Lowest level of a quantum-well structure with 200 meV barriers

In this cross-section the outer rectangles reach to infinity. The inner columns are 3, 8 and 8 nm wide, and the inner rows, from the top, 8 and 8 nm high.

  1    2    3   [4]   5
 [6]  [7]  [8]  [9]  10
 11  [12] [13] [14] [15]
 16  [17]  18   19   20

Brackets mark the well material, with V = 0 and effective mass m = 0.2. Elsewhere V = 200 meV and m = 0.22. Bound the lowest level E of −∇·c∇ + V in the plane, where c = (38.1/m) meV·nm², and its binding energy below the continuum of the quantum wells. Then bound the probabilities of some well-occupied rectangles.

Bounds, including those on the binding energy and probabilities, are rounded outwards (lower ones down, upper ones up). Gaps, binding energies and the probabilities' ranges come from the printed bounds.

In meV and nm, c = 190.5 in the well and 173.2 outside. Motion along any one column or row costs at least that line's one-dimensional lowest level ε.

line | well widths | ε ≥
column 1, 6, 11, 16 | 8 nm | 18.5
column 2, 7, 12, 17 | unbounded | 0
column 3, 8, 13, 18 | 16 nm | 5.7
column 4, 9, 14, 19 | unbounded | 0
column 5, 10, 15, 20 | 8 nm | 18.5
row 1, 2, 3, 4, 5 | 8 nm | 18.5
row 6, 7, 8, 9, 10 | unbounded | 0
row 11, 12, 13, 14, 15 | unbounded | 0
row 16, 17, 18, 19, 20 | 3 nm | 70.4

The outermost lines put the continuum's edge between 18.5274 and 18.5275. With ε as the potential along the other axis, and the smaller c throughout, the adiabatic bound is E ≥ 5.1 by columns and 3.9 by rows. Hard walls around a 19×16 nm rectangle give E ≤ 190.5×617π²/92416 ≤ 12.6, already a bound state.

Hersch's method gives each shared border its own number p, and adds p∫ψ² over that border to the energy on one side and −p∫ψ² on the other, which changes nothing in total. Each rectangle then separates into intervals with these Robin coefficients at their ends (c∂ψ/∂n + pψ = 0), and E is at least the lowest rectangle's level. The table gives each interval's two coefficients and its ground state, with rounded constants and coordinates measured within the rectangle, and adds up the exact levels, each rounded down.

rectangle | x ends: ground state | y ends: ground state | level ≥
1 | (open, −28): exp(0.162x) | (−180, open): exp(−1.04y) | 200 − 4.6 − 187.1 = 8.3
2 | (28, 67): cos(0.391x − 0.39) | (−194, open): exp(−1.12y) | 200 + 26.4 − 217.4 = 9.0
3 | (−67, −88): cosh(0.510x − 0.99) | (−159, open): exp(−0.918y) | 200 − 45.1 − 146.0 = 8.9
4 | (88, 182): sin(0.287(8−x) + 0.29) | (−37, open): exp(−0.194y) | 15.6 − 7.2 = 8.4
5 | (−182, open): exp(−1.05x) | (0, open): 1 | 200 − 191.3 = 8.7
6 | (open, −38): exp(0.199x) | (94, 180): sin(0.289(8−y) + 0.30) | −7.6 + 15.9 = 8.3
7 | (38, −25): sinh(0.0567x + 0.29) | (17, 194): sin(0.218(8−y) + 0.21) | −0.7 + 9.0 = 8.3
8 | (25, −2): cos(0.101x − 0.91) | (4, 159): sin(0.184(8−y) + 0.22) | 1.9 + 6.4 = 8.3
9 | (2, 158): sin(0.177(8−x) + 0.21) | (−3, 37): sin(0.113(8−y) + 0.53) | 5.9 + 2.4 = 8.3
10 | (−158, open): exp(−0.912x) | (−90, 0): cosh(0.520(8−y)) | 200 − 144.2 − 46.9 = 8.9
11 | (open, −156): exp(0.901x) | (3, −94): cosh(0.543y + 0.032) | 200 − 140.6 − 51.1 = 8.3
12 | (156, −33): sin(0.210x + 0.25) | (78, −17): sin(0.0433y + 0.11) | 8.4 + 0.3 = 8.7
13 | (33, 5): cos(0.137x − 0.90) | (179, −4): sin(0.159y + 0.17) | 3.5 + 4.8 = 8.3
14 | (−5, 37): sin(0.104(8−x) + 0.49) | (183, 3): sin(0.183y + 0.19) | 2.0 + 6.4 = 8.4
15 | (−37, open): exp(−0.194x) | (180, 90): sin(0.287y + 0.30) | −7.2 + 15.7 = 8.5
16 | (open, −182): exp(1.05x) | (open, −3): exp(0.0173y) | 200 − 191.3 − 0.1 = 8.6
17 | (182, 24): sin(0.462x + 0.45) | (open, −78): exp(0.409y) | 40.6 − 32.0 = 8.6
18 | (−24, −10): cosh(0.176(8−x) − 0.34) | (open, −179): exp(1.03y) | 200 − 5.4 − 185.1 = 9.5
19 | (10, 24): cos(0.144x − 0.38) | (open, −183): exp(1.06y) | 200 + 3.5 − 193.4 = 10.1
20 | (−24, open): exp(−0.139x) | (open, −180): exp(1.04y) | 200 − 3.4 − 187.1 = 9.5

Hence E ≥ 8.3, set by rectangles 1, 6, 7, 8, 9, 11 and 13. Subdividing tightens this. Each row below uses the optimal p on its grid for the lower bound, and Rayleigh–Ritz with piecewise biquadratic functions for the upper one. Those end in exponential tails.

parts per inner side | per open side | numbers p | lower | upper | gap/binding | time
1 | 1 | 31 | 8.424 | 9.607 | 12% | 6 ms
2 | 2 | 142 | 8.597 | 8.774 | 1.8% | 20 ms
4 | 4 | 604 | 8.679 | 8.727 | 0.49% | 60 ms
8 | 8 | 2488 | 8.709 | 8.722 | 0.13% | 0.3 s
16 | 17 | 10676 | 8.7179 | 8.7211 | 0.033% | 3.7 s

It binds by 9.8063 to 9.8096 meV (the table divides by the first), where the adiabatic bound allows 13.5 and the certificate 10.3.

Add a potential ±v where the ground state has probability P. As a trial state it gives E(±v) ≤ E ± vP, so with E ≤ 8.7211, Hersch's lower bounds on E(+v) and E(−v) confine P.

place | v | E(+v) ≥ | E(−v) ≥ | proved range of P | best trial state
8 | 1 | 8.9735 | 8.4302 | 25.2% to 29.1% | 27.2%
13 | 1 | 8.9406 | 8.4634 | 21.9% to 25.8% | 23.9%
9 | 1 | 8.9054 | 8.4984 | 18.4% to 22.3% | 20.3%
14 | 1 | 8.8854 | 8.5187 | 16.4% to 20.3% | 18.3%
the barrier | 5 | 8.7362 | 8.6814 | 0.3% to 0.8% | 0.6%